12 repelling beads joined by 13 springs

Classical beads a to l move in three dimensions. Each of the springs ab, bc, bk, bl, cd, ce, ef, eg, gh, gi, gj, ij, kl has the energy r²/2, and each of the 66 pairs of beads adds 1/r, r being their distance. Springs can cross. Enclose the lowest energy E₀.

Bounds are rounded outwards (lower ones down, upper ones up), the best c down, and energies in other dimensions up. Unless stated otherwise, gaps come from the printed bounds, and shares of the gap are rounded so that they add up.

For any w > 0, 1/r ≥ m(w) − wr²/2 with m = (3/2)w^(1/3), and equality at w = 1/r³. Giving each pair a weight w leaves Σ m(w) plus a quadratic form in the positions, with the matrix Ω = L − L(w), where L is the springs' graph Laplacian and L(w) that of the weights. So Ω ⪰ 0 proves E₀ ≥ Σ m(w).

Equal weights. The degrees are 1, 4, 3, 1, 3, 1, 4, 1, 2, 2, 2, 2, and det(λ − L) = λ(λ − 1)²(λ − 3)²(λ³ − 8λ² + 16λ − 6)(λ⁴ − 10λ³ + 28λ² − 18λ + 2). Its lowest nonzero root, 0.1402, must cover the eigenvalue 12w of L(w), so w = 0.01168 (rounded down) and E₀ ≥ 22.46.

Paths. There are 13, 16, 16, 12, 9 pairs at graph distances D = 1, 2, 3, 4, 5. Try w = c/D³. By Cauchy–Schwarz a pair's r² is at most D times the sum of r² along a shortest path, so it loads each spring there by c/D², shared equally among such paths. The loads, divided by c, are
ce: 1 + 4/4 + 10/9 + 12/16 + 9/25 = 4.2211
bc eg: 1 + 5/4 + 8/9 + 9/16 + 9/25 = 4.0614
cd ef: 1 + 2/4 + 5/9 + 3/16 = 2.2431
ab gh: 1 + 3/4 + 2/9 + 2/16 + 3/25 = 2.2172
bk bl gi gj: 1 + 2/4 + 2/9 + 2/16 + 3/25 = 1.9672
ij kl: 1
Loads up to 1 keep Ω ⪰ 0, so c ≈ 0.2369. The unrounded c gives m ≈ 0.9281, 0.4641, 0.3094, 0.2320, 0.1856 and E₀ ≥ 28.89. Testing Ω directly allows c = 0.3185, for 31.89.

Free weights. E is convex in the Gram matrix of the beads, so its minimum in 11 dimensions is easy to find, and its unrounded distances give the best w, here rounded down.
pairs | D | r | w | m | r in 3D
ab gh | 1 | 1.301 | 0.453 | 1.1520 | 1.30
bc eg | 1 | 1.828 | 0.163 | 0.8194 | 1.83
bk bl gi gj | 1 | 1.230 | 0.537 | 1.2192 | 1.23
cd ef | 1 | 1.213 | 0.56 | 1.2364 | 1.21
ce | 1 | 1.840 | 0.16 | 0.8143 | 1.84
ij kl | 1 | 0.965 | 1.11 | 1.5531 | 0.96
ac eh | 2 | 2.662 | 0.053 | 0.5634 | 2.66
ak al hi hj | 2 | 1.958 | 0.133 | 0.7657 | 1.95–1.96
bd fg | 2 | 2.390 | 0.0732 | 0.6275 | 2.39
be cg | 2 | 3.570 | 0.0219 | 0.4197 | 3.58
cf de | 2 | 2.449 | 0.068 | 0.6122 | 2.44
ck cl ei ej | 2 | 2.850 | 0.0432 | 0.5263 | 2.86
ad fh | 3 | 3.135 | 0.0324 | 0.4782 | 3.15
ae ch | 3 | 4.274 | 0.0128 | 0.3509 | 4.28
bf dg | 3 | 3.933 | 0.0164 | 0.3811 | 3.91
bg | 3 | 5.304 | 0.0067 | 0.2828 | 5.33
ci cj ek el | 3 | 4.532 | 0.0107 | 0.3305 | 4.46–4.63
df | 3 | 3.161 | 0.0316 | 0.4742 | 3.20
dk dl fi fj | 3 | 3.290 | 0.028 | 0.4555 | 3.11–3.45
af dh | 4 | 4.606 | 0.0102 | 0.3253 | 4.79
ag bh | 4 | 5.941 | 0.00476 | 0.2523 | 5.85
bi bj gk gl | 4 | 6.245 | 0.0041 | 0.2401 | 6.26–6.42
di dj fk fl | 4 | 4.820 | 0.00892 | 0.3111 | 4.51–4.84
ah | 5 | 6.554 | 0.00355 | 0.2288 | 6.16
ai aj hk hl | 5 | 6.856 | 0.0031 | 0.2187 | 6.76–7.03
ik il jk jl | 5 | 7.173 | 0.0027 | 0.2089 | 7.25–7.45
Ω has the diagonal 0.158, 2.179, 1.854, 0.134, 1.854, 0.134, 2.179, 0.158, 0.117, 0.117, 0.117, 0.117, and exact elimination finds only the positive pivots 0.158, 0.286, 0.343, 0.006, 0.234, 0.005, 0.06, 0.0008, 0.003, 0.0004, 0.003. So E₀ ≥ 36.447. Weights of 14 digits (0.03 s) give 36.467, and with the best of 150 descents in 3D,
36.467 ≤ E₀ ≤ 36.480.

Relative to the upper bound, the gap is 38% with equal weights, 21% with paths, 13% with the best c and 0.036% with free weights. The relaxed optimum spans 7 dimensions (numerically), with Σx² = 87.4, 3.50, 2.41, 2.31, 2.16, 0.466, 0.466 along its principal axes. The trial has Σx² = 88.8, 5.33, 5.27. Of the gap, from unrounded values, 0.3% is the quadratic form Ω, and the tangents lose 99.7%, led by the rows of dk (42.5%), di (23.5%) and af (8.8%). The best energies found in 1D (41.483) and in 2D (36.630) obey the same bound.